6 repelling beads joined by 11 springs

Classical beads a to f move in three dimensions. Each of the springs ab, ac, ad, af, bc, bf, cd, ce, de, df, ef has the energy r²/2, and each of the 15 pairs of beads adds 1/r², r being their distance. Springs can cross. Enclose the lowest energy E₀.

Bounds are rounded outwards (lower ones down, upper ones up), the best c down, and energies in other dimensions up. Gaps come from the printed bounds.

For any w > 0, 1/r² ≥ m(w) − wr²/2 with m = √(2w), and equality at w = 2/r⁴. Giving each pair a weight w leaves Σ m(w) plus a quadratic form in the positions, with the matrix Ω = L − L(w), where L is the springs' graph Laplacian and L(w) that of the weights. So Ω ⪰ 0 proves E₀ ≥ Σ m(w).

Equal weights. The degrees are 4, 3, 4, 4, 3, 4, and det(λ − L) = λ(λ − 4)²(λ − 6)(λ² − 8λ + 14). Its lowest nonzero root, 2.5858, must cover the eigenvalue 6w of L(w), so w = 0.4309 (rounded down) and E₀ ≥ 13.92.

Paths. There are 11, 4 pairs at graph distances D = 1, 2. Try w = c/D⁴. By Cauchy–Schwarz a pair's r² is at most D times the sum of r² along a shortest path, so it loads each spring there by c/D³, shared equally among such paths. The loads, divided by c, are
bc bf ce ef: 1 + (13/12)/8 = 1.1354
ad: 1 + (2/3)/8 = 1.0833
ac af cd df: 1 + (7/12)/8 = 1.0729
ab de: 1 + (1/3)/8 = 1.0417
Loads up to 1 keep Ω ⪰ 0, so c ≈ 0.8807. The unrounded c gives m ≈ 1.3272, 0.3318 and E₀ ≥ 15.92. Testing Ω directly allows c = 0.9237, for 16.31.

Free weights. E is convex in the Gram matrix of the beads, so its minimum in 5 dimensions is easy to find, and its unrounded distances give the best w, here rounded down.
pairs | D | r | w | m
ab de | 1 | 1.182 | 1.02 | 1.4283
ac af cd df | 1 | 1.229 | 0.875 | 1.3229
ad | 1 | 1.206 | 0.945 | 1.3748
bc bf ce ef | 1 | 1.283 | 0.739 | 1.2157
ae bd | 2 | 1.934 | 0.142 | 0.5329
be | 2 | 1.943 | 0.14 | 0.5292
cf | 2 | 1.509 | 0.385 | 0.8775
Ω has the diagonal 0.143, 0.22, 0.387, 0.143, 0.22, 0.387, and exact elimination finds only the positive pivots 0.143, 0.217, 0.005, 0.01, 0.003. So E₀ ≥ 16.858. Weights of 14 digits (<0.01 s) give 16.872843, and with the best of 150 descents in 3D,
16.872843 ≤ E₀ ≤ 16.872844.

Relative to the upper bound, the gap is 18% with equal weights, 5.6% with paths, 3.3% with the best c and under 0.0001% with free weights. The relaxed optimum spans 3 dimensions (numerically), with Σx² = 2.62, 1.31, 1.14 along its principal axes. The best energies found in 1D (24.4653) and in 2D (18.4452) obey the same bound.